Stacking of close-packed layers, with J₁, J₂, J₃, K and L

An infinite stack of close-packed layers has each layer in position A, B or C, unlike the one below. Let σᵢ = +1 if the step to layer i is A→B, B→C or C→A, and −1 otherwise. The energy is the sum over i of w = −J₁σᵢ₋₁σᵢ − J₂σᵢ₋₂σᵢ − J₃σᵢ₋₃σᵢ − Kσᵢ₋₅σᵢ₋₃σᵢ₋₂σᵢ − Lσᵢ₋₅σᵢ₋₄σᵢ₋₁σᵢ. Bound the least energy per layer, E₀, over all sequences, for (J₁, J₂, J₃, K, L) = (2, 2, −8, −7, −4), (−2, −2, −1, −1, −2) and (2, −3, −2, −2, −1).

Call a layer h if its two neighbours have the same position, and c otherwise. Then σ changes sign exactly at the h layers, so the letters fix every term. A sequence is a walk v → v′ on 16 states, the last four symbols, and w(x) is the cost of appending x. For any function u, u(v′) − u(v) telescopes, so E₀ ≥ min [w + u(v′) − u(v)] over all steps. Any cycle's mean cost is an upper bound, and the best u reaches the minimum mean cycle.

For (2, 2, −8, −7, −4), no step is cheaper than appending c to hchc, so E₀ ≥ −2 − 2 − 8 − 7 − 4 = −23. Let fₖ(v) = min [w + fₖ₋₁(v′)], with f₀ = 0, be the least cost of k steps from v.

v | w(c) | w(h) | f₁ | f₂ | f₃ | f₄ | f₅ | f₆ | f₇ | f₈ | f₉ | f₁₀ | f₁₁
cccc | 15 | −15 | −15 | −26 | −27 | −28 | −45 | −58 | −61 | −70 | −77 | −94 | −95
ccch | −11 | 11 | −11 | −12 | −13 | −30 | −43 | −46 | −55 | −62 | −79 | −80 | −85
cchc | −1 | 1 | −1 | −2 | −19 | −32 | −35 | −44 | −51 | −68 | −69 | −74 | −89
cchh | 5 | −5 | −5 | −24 | −27 | −36 | −43 | −60 | −61 | −66 | −81 | −92 | −93
chcc | 1 | −1 | −1 | −6 | −21 | −32 | −33 | −38 | −51 | −64 | −67 | −76 | −83
chch | 3 | −3 | −3 | −20 | −33 | −36 | −45 | −52 | −69 | −70 | −75 | −90 | −101
chhc | −15 | 15 | −15 | −22 | −27 | −30 | −41 | −48 | −59 | −62 | −77 | −78 | −95
chhh | 19 | −19 | −19 | −22 | −31 | −38 | −55 | −56 | −61 | −76 | −87 | −88 | −93
hccc | −7 | 7 | −7 | −22 | −33 | −34 | −35 | −52 | −65 | −68 | −77 | −84 | −101
hcch | −5 | 5 | −5 | −6 | −19 | −24 | −37 | −40 | −55 | −56 | −73 | −76 | −87
hchc | −23 | 23 | −23 | −24 | −29 | −44 | −55 | −56 | −61 | −74 | −87 | −90 | −99
hchh | 11 | −11 | −11 | −30 | −33 | −42 | −49 | −66 | −67 | −72 | −87 | −98 | −99
hhcc | 7 | −7 | −7 | −12 | −15 | −26 | −31 | −44 | −47 | −62 | −63 | −80 | −83
hhch | −19 | 19 | −19 | −42 | −43 | −48 | −63 | −74 | −75 | −80 | −93 | −106 | −109
hhhc | −9 | 9 | −9 | −16 | −33 | −34 | −39 | −54 | −65 | −66 | −71 | −84 | −97
hhhh | −3 | 3 | −3 | −12 | −19 | −36 | −37 | −42 | −57 | −68 | −69 | −74 | −87

Cutting the walk into free pieces of k steps gives E₀ ≥ min fₖ/k = −23, −21, −43/3, −12, −63/5, −37/3, −75/7, −10, −31/3, −53/5, −109/11. Karp's algorithm finds the cycle (cccchchhhhch) = 36R, which gives E₀ ≤ −25/3, leaving gaps of 63%, 54%, 26%, 16%, 18%, 17%, 10%, 7.1%, 8.6%, 9.7%, 6.8%. Gaps are relative to the full range of the energy per layer, from the minimum to the maximum mean cycle, 70/3. Take u = min [fₖ + (25/3)k] over k = 0 to 11. Then no excess Δ = w + u(v′) − u(v) + 25/3 is negative:

v | u | Δ(c) | Δ(h)
cccc | −32/3 | 70/3 | 0
ccch | −4 | 0 | 40/3
cchc | −4/3 | 26/3 | 0
cchh | −10 | 50/3 | 0
chcc | 0 | 0 | 22/3
chch | −32/3 | 22/3 | 0
chhc | −20/3 | 0 | 14/3
chhh | −40/3 | 98/3 | 0
hccc | −28/3 | 0 | 62/3
hcch | 0 | 2 | 10/3
hchc | −44/3 | 0 | 106/3
hchh | −16 | 86/3 | 0
hhcc | 0 | 6 | 4/3
hhch | −76/3 | 0 | 110/3
hhhc | −8 | 22/3 | 0
hhhh | −8/3 | 0 | 34/3

Δ vanishes along hhch → hchc → chcc → hccc → cccc → ccch → cchc → chch → hchh → chhh → hhhh → hhhc → hhch, which repeats (cccchchhhhch), the polytype 36R with layers ABCABCBABABACABCABACACACBCABCACBCBCB, so E₀ = (3K + L)/3 = −25/3. No other cycle ties. A cheapest fault, …(cccchchhhhch) cccchchcccchchhhhch (cccchchhhhch)…, pays 22/3 on chch → hchc. Now vary J₂ alone. As E₀ is concave, certificates at the crossings and limits (not shown) prove the whole table.

a ground state | E₀ | range
(ch) = 4H | 11 + J₂ | J₂ ≤ −43
(cchch) = 15R | (3J₂ − 31)/5 | −43 ≤ J₂ ≤ −4
(cchchhhhch) = 10H | (J₂ − 39)/5 | −4 ≤ J₂ ≤ −8/3
(cccchchhhhch) = 36R | −25/3 | −8/3 ≤ J₂ ≤ 8
(cchhhh) = 18R | (−17 − J₂)/3 | 8 ≤ J₂ ≤ 10
(cccchhhh) = 24R | (−8 − J₂)/2 | 10 ≤ J₂ ≤ 18
(h) = 2H | 5 − J₂ | J₂ ≥ 18

For (−2, −2, −1, −1, −2), no step is cheaper than appending h to cccc, so E₀ ≥ −2 − 2 − 1 − 1 − 2 = −8.

v | w(c) | w(h) | f₁ | f₂ | f₃ | f₄ | f₅ | f₆ | f₇ | f₈ | f₉
cccc | 8 | −8 | −8 | −8 | −14 | −16 | −16 | −20 | −24 | −26 | −30
ccch | 0 | 0 | 0 | −6 | −8 | −8 | −12 | −16 | −18 | −22 | −24
cchc | 6 | −6 | −6 | −8 | −8 | −12 | −16 | −18 | −22 | −24 | −30
cchh | 2 | −2 | −2 | −6 | −8 | −10 | −14 | −14 | −20 | −22 | −28
chcc | 6 | −6 | −6 | −8 | −14 | −16 | −16 | −20 | −24 | −26 | −30
chch | 2 | −2 | −2 | −2 | −6 | −10 | −12 | −16 | −18 | −24 | −26
chhc | 4 | −4 | −4 | −8 | −8 | −14 | −16 | −22 | −24 | −24 | −28
chhh | 4 | −4 | −4 | −6 | −8 | −12 | −12 | −18 | −20 | −26 | −28
hccc | 2 | −2 | −2 | −6 | −8 | −12 | −14 | −14 | −18 | −22 | −24
hcch | −2 | 2 | −2 | −8 | −10 | −10 | −14 | −18 | −20 | −24 | −26
hchc | 0 | 0 | 0 | −6 | −8 | −14 | −16 | −16 | −20 | −24 | −26
hchh | 0 | 0 | 0 | −4 | −8 | −8 | −14 | −16 | −22 | −24 | −26
hhcc | 4 | −4 | −4 | −6 | −12 | −14 | −14 | −18 | −22 | −24 | −28
hhch | −4 | 4 | −4 | −4 | −10 | −12 | −18 | −20 | −20 | −24 | −28
hhhc | 2 | −2 | −2 | −6 | −6 | −12 | −14 | −20 | −22 | −22 | −26
hhhh | −2 | 2 | −2 | −4 | −8 | −8 | −14 | −16 | −22 | −24 | −24

So E₀ ≥ min fₖ/k = −8, −4, −14/3, −4, −18/5, −11/3, −24/7, −13/4, −10/3. Karp's algorithm finds the cycle (cchchhch) = 8H, which gives E₀ ≤ −3, leaving gaps of 45%, 9.1%, 15%, 9.1%, 5.5%, 6.1%, 3.9%, 2.3%, 3.0%. Gaps are relative to the full range, 11. Take u = min [fₖ + 3k] over k = 0 to 9. Then no excess Δ = w + u(v′) − u(v) + 3 is negative:

v | u | Δ(c) | Δ(h)
cccc | −5 | 11 | 0
ccch | 0 | 0 | 2
cchc | −3 | 7 | 0
cchh | −1 | 2 | 0
chcc | −5 | 14 | 0
chch | 0 | 3 | 0
chhc | −4 | 8 | 0
chhh | −2 | 7 | 0
hccc | 0 | 0 | 1
hcch | −2 | 0 | 6
hchc | −2 | 0 | 5
hchh | −1 | 0 | 2
hhcc | −3 | 10 | 0
hhch | −3 | 0 | 9
hhhc | −2 | 4 | 0
hhhh | −1 | 0 | 5

Δ vanishes along hhch → hchc → chcc → hcch → cchc → chch → hchh → chhc → hhch, which repeats (cchchhch), the polytype 8H with layers ABCACBCB, so E₀ = (J₂ + 2L)/2 = −3. No other cycle ties. A cheapest fault, …(cchchhch) cchchhhhch (cchchhch)…, pays 2 on hchh → chhh. Now vary J₃ alone.

a ground state | E₀ | range
(cch) = 6H | (1 + 3J₃)/3 | J₃ ≤ −16/3
(cchch) = 15R | (3J₃ − 9)/5 | −16/3 ≤ J₃ ≤ −2
(cchchhch) = 8H | −3 | −2 ≤ J₃ ≤ 2/3
(chchh) = 10H | (−13 − 3J₃)/5 | 2/3 ≤ J₃ ≤ 4
(chh) = 9R | −1 − J₃ | J₃ ≥ 4

For (2, −3, −2, −2, −1), no step is cheaper than appending c to hhch, so E₀ ≥ −2 − 3 − 2 − 2 − 1 = −10.

v | w(c) | w(h) | f₁ | f₂ | f₃ | f₄ | f₅ | f₆ | f₇
cccc | 6 | −6 | −6 | −14 | −16 | −20 | −24 | −26 | −32
ccch | −8 | 8 | −8 | −10 | −14 | −18 | −20 | −26 | −28
cchc | 2 | −2 | −2 | −6 | −10 | −12 | −18 | −20 | −24
cchh | −4 | 4 | −4 | −6 | −12 | −16 | −18 | −24 | −26
chcc | 2 | −2 | −2 | −8 | −10 | −14 | −18 | −20 | −26
chch | −4 | 4 | −4 | −8 | −10 | −16 | −18 | −22 | −26
chhc | −2 | 2 | −2 | −8 | −12 | −14 | −20 | −22 | −26
chhh | 0 | 0 | 0 | −6 | −10 | −16 | −20 | −22 | −28
hccc | 0 | 0 | 0 | −8 | −14 | −16 | −20 | −24 | −26
hcch | −6 | 6 | −6 | −8 | −12 | −16 | −18 | −24 | −26
hchc | −4 | 4 | −4 | −6 | −12 | −14 | −18 | −22 | −24
hchh | −2 | 2 | −2 | −4 | −10 | −14 | −16 | −22 | −24
hhcc | 4 | −4 | −4 | −10 | −12 | −16 | −20 | −22 | −28
hhch | −10 | 10 | −10 | −14 | −16 | −22 | −24 | −28 | −32
hhhc | 0 | 0 | 0 | −10 | −14 | −16 | −22 | −24 | −28
hhhh | −6 | 6 | −6 | −6 | −16 | −20 | −22 | −28 | −30

So E₀ ≥ min fₖ/k = −10, −7, −16/3, −11/2, −24/5, −14/3, −32/7. Karp's algorithm finds the cycle (cchch) = 15R, which gives E₀ ≤ −18/5, leaving gaps of 67%, 35%, 18%, 20%, 13%, 11%, 10%. Gaps are relative to the full range, 48/5. Take u = min [fₖ + (18/5)k] over k = 0 to 7. Then no excess Δ = w + u(v′) − u(v) + 18/5 is negative:

v | u | Δ(c) | Δ(h)
cccc | −34/5 | 48/5 | 0
ccch | −22/5 | 0 | 68/5
cchc | 0 | 24/5 | 0
cchh | −12/5 | 0 | 36/5
chcc | −4/5 | 16/5 | 0
chch | −8/5 | 0 | 44/5
chhc | −2 | 4/5 | 0
chhh | −14/5 | 12/5 | 0
hccc | −16/5 | 0 | 12/5
hcch | −12/5 | 0 | 48/5
hchc | −6/5 | 0 | 36/5
hchh | −2/5 | 0 | 16/5
hhcc | −14/5 | 36/5 | 0
hhch | −38/5 | 0 | 104/5
hhhc | −4 | 24/5 | 0
hhhh | −32/5 | 0 | 48/5

Δ vanishes along chch → hchc → chcc → hcch → cchc → chch, which repeats (cchch), the polytype 15R with layers ABCACBCABACABCB, so E₀ = (3J₂ + 3J₃ + 3L − J₁ − K)/5 = −18/5. No other cycle ties. A cheapest fault, …(cchch) cccchch (cchch)…, pays 16/5 on chcc → hccc. Now vary L alone.

a ground state | E₀ | range
(cchchhch) = 8H | (2L − 3)/2 | L ≤ −15/4
(cchch) = 15R | (3L − 15)/5 | −15/4 ≤ L ≤ 0
(ccchch) = 18R | (−9 − L)/3 | 0 ≤ L ≤ 3/2
(ccch) = 8H | −2 − L | L ≥ 3/2